Relaxation rate of a kinetically constrained spin chain

In equilibrium the sites of an infinite chain independently hold 0 or 1, with probabilities 1/4 and 3/4. Site i is redrawn at rate 1 in the surroundings 0·1, at rate 2 in the surroundings 1·1 and at rate 3 in the surroundings 1·0 (the dot is site i), and is frozen otherwise. Bound the generator's gap Δ.

All bounds are rounded outwards (lower ones down, upper ones up). The percentage width comes from the printed bounds.

Minus the generator is H = Σhᵢ, where hᵢ = g(1 − average over site i), and the rate g depends on the context, which is written with a dot for that site. A site with 1 on its right is always mobile, so that string can spread to free any site, and only constants are invariant.

On 2 free sites (in parentheses) between fixed ones, the nonzero blocks of H are
0(00,01,10,11)1: [[3,−3,0,0], [−1,4,0,−3], [0,0,6,−6], [0,−1,−2,3]]/4, characteristic polynomial x(16x³ − 64x² + 75x − 24), eigenvalues 0, 0.523, 1.35, 2.13
0(01,10,11)0: [[3,0,−3], [0,9,−9], [−1,−3,4]]/4, characteristic polynomial x(16x² − 64x + 45), eigenvalues 0, (8 − √19)/4, (8 + √19)/4
1(00,01,10,11)0: [[9,0,−9,0], [0,6,0,−6], [−3,0,12,−9], [0,−2,−3,5]]/4, characteristic polynomial x(4x − 9)(4x² − 23x + 24), eigenvalues 0, (23 − √145)/8, 9/4, (23 + √145)/8
1(00,01,10,11)1: [[12,−3,−9,0], [−1,7,0,−6], [−3,0,9,−6], [0,−2,−2,4]]/4, characteristic polynomial x(16x³ − 128x² + 313x − 240), eigenvalues 0, 1.66, 2.17, 4.17

On 3 free sites, the slowest blocks of H are
0(000,001,010,011,100,101,110,111)1: [[3,−3,0,0,0,0,0,0], [−1,4,0,−3,0,0,0,0], [0,0,9,−6,0,0,−3,0], [0,−1,−2,6,0,0,0,−3], [0,0,0,0,12,−3,−9,0], [0,0,0,0,−1,7,0,−6], [0,0,−1,0,−3,0,10,−6], [0,0,0,−1,0,−2,−2,5]]/4, characteristic polynomial x(256x⁷ − 3584x⁶ + 20160x⁵ − 58912x⁴ + 96008x³ − 86268x² + 38739x − 6426), eigenvalues 0, 0.373, 0.937, 1.46, 1.73, …
0(001,010,011,100,101,110,111)0: [[3,0,−3,0,0,0,0], [0,12,−9,0,0,−3,0], [−1,−3,7,0,0,0,−3], [0,0,0,9,0,−9,0], [0,0,0,0,6,0,−6], [0,−1,0,−3,0,13,−9], [0,0,−1,0,−2,−3,6]]/4, characteristic polynomial x(128x⁶ − 1792x⁵ + 9632x⁴ − 25224x³ + 33726x² − 21654x + 5103), eigenvalues 0, 0.546, 1.24, 1.43, 2.36, …

A short certificate, checked exactly, is M = 0.9{h₁,h₂} + 0.1{h₂,h₃} + {h₁,h₃} + ΣᵢΣ_P aᵢ(P) g(P) Pᵢ ≥ 0, where h = Σg(P) P, with one projector P for each context:
context | g | a₁, a₂, a₃ | g − Σa
0·1 | 1 | 0.42, 0.39, 0.04 | 0.15
1·0 | 3 | 1.1, 1.6, 0.15 | 0.15
1·1 | 2 | 0.2, 1.55, 0.1 | 0.15
The anticommutators have total weight 1 at each distance up to 2, as in H², and farther terms commute and have products ≥ 0. So the translates of M add up to at most H² − 0.15H, and Δ ≥ 0.15.

Upper bounds. A test function Σₓe^(ikx)uₓ gives Δ ≤ f/S, its Dirichlet form over its variance, per site. Below, [w] is 1 where the string w occurs and 0 elsewhere. For u = [000000] at k = 0, f sums probability × rate × |change|² over one direction of each move that contributes: 00000(1→0)1 9/16384 × 1/4 × 1; 1(1→0)00000 9/16384 × 3/4 × 1. S is the Fourier sum of the covariances at all distances, and both come from unrounded values. The best few distinct bounds from each length of string, with k the best multiple of π/2 or π/3 for each u:
u | mean | covariance at distance 0, 1, … | k | S | f | Δ ≤
[0] | 1/4 | 3/16 | 0 | 3/16 | 45/128 | 15/8
[00] | 1/16 | 15/256, 3/256 | 0 | 21/256 | 9/64 | 12/7
[01] | 3/16 | 39/256, −9/256 | π | 57/256 | 45/128 | 30/19
[000] | 1/64 | 63/4096, 15/4096, 3/4096 | 0 | 99/4096 | 9/256 | 16/11
[101] | 9/64 | 495/4096, −81/4096, 27/4096 | π | 711/4096 | 81/256 | 144/79
[0000] | 1/256 | 255/65536, 63/65536, 15/65536, 3/65536 | 0 | 417/65536 | 9/1024 | 192/139
[00000] | 1/1024 | 0.000976, 0.000243, 0.0000601, 0.0000143, … | 0 | 1695/1048576 | 9/4096 | 768/565
[000000] | 1/4096 | 0.000244, 0.0000610, 0.0000152, 3.76×10⁻⁶, … | 0 | 0.000406 | 9/16384 | 1.36
Optimizing u on 2, 3, 7, 9 sites (2, 4, 64, 256 parameters, 0.4 s) gives Δ ≤ 1.57, 1.26, 0.874, 0.822 at k = π, 0, 0, 0.

Lower bounds. Let εₘ be the least nonzero level of m consecutive terms with the worst fixed boundary. Terms more than 1 apart commute, so their products are ≥ 0, and ‖h‖ ≤ 3. Squaring the block and adding its translates, as Knabe did, then gives Δ ≥ (mεₘ − 3)/(m − 1), which no length below makes positive. Gosset and Mozgunov's weights j(m + 1 − j) on the terms give (75/77)(ε₈ − 1/5) at m = 8. More flexibly, a semidefinite program makes Σᵢⱼhᵢhⱼ/(m − |i − j|) − γΣhᵢ/m + Y⊗1 − 1⊗Y ≥ 0 on the block, where Y acts on the excited states of m − 1 terms, within each class of strings that they connect. Over all translates Y cancels and only distant products are missing, so H² ≥ γH and Δ ≥ γ.
m | largest matrix | εₘ ≥ | that boundary | Gosset–Mozgunov | unknowns in Y | γ | seconds
2 | 4 | 0.5226 | 0…1 | none | 3 | 0.0121 | 0.02
3 | 8 | 0.3731 | 0…1 | none | 21 | 0.180 | 0.02
4 | 16 | 0.3058 | 0…1 | none | 105 | 0.183 | 0.03
5 | 32 | 0.2694 | 0…1 | none | 465 | 0.183 | 0.09
6 | 64 | 0.2474 | 0…1 | none | 1953 | 0.183 | 1
7 | 128 | 0.2329 | 0…1 | none | 8001 | 0.183 | 72
8 | 256 | 0.2229 | 0…1 | 0.0223 | – | not run | 0.2

What mattered at m = 6. Each version of that inequality is limited by a worst block state (uncertified), whose products at distance 0, 1, … add up to about the best γ, in units of its energy. With Y = 0 it has 5, 16, 25, 27, 20, 7% of its energy on successive terms, whereas Y forces equal shares.
version | % of its energy in the leading contexts | products by distance | γ
Y = 0 | 0·1: 98, 1·1: 2, the rest: <1 | 1.0227, −0.9536, 0.0286, 0.0010, ≈0, ≈0 | 0.0988
no products beyond distance 1 | 0·1: 95, 1·1: 4, 1·0: 1 | 1.050, −0.906 | 0.144
full | 0·1: 98, 1·1: 2, the rest: <1 | 1.023, −0.863, 0.023, 0.001, ≈0, ≈0 | 0.183

So 0.183 ≤ Δ ≤ 0.822, a width of 78% of the upper bound.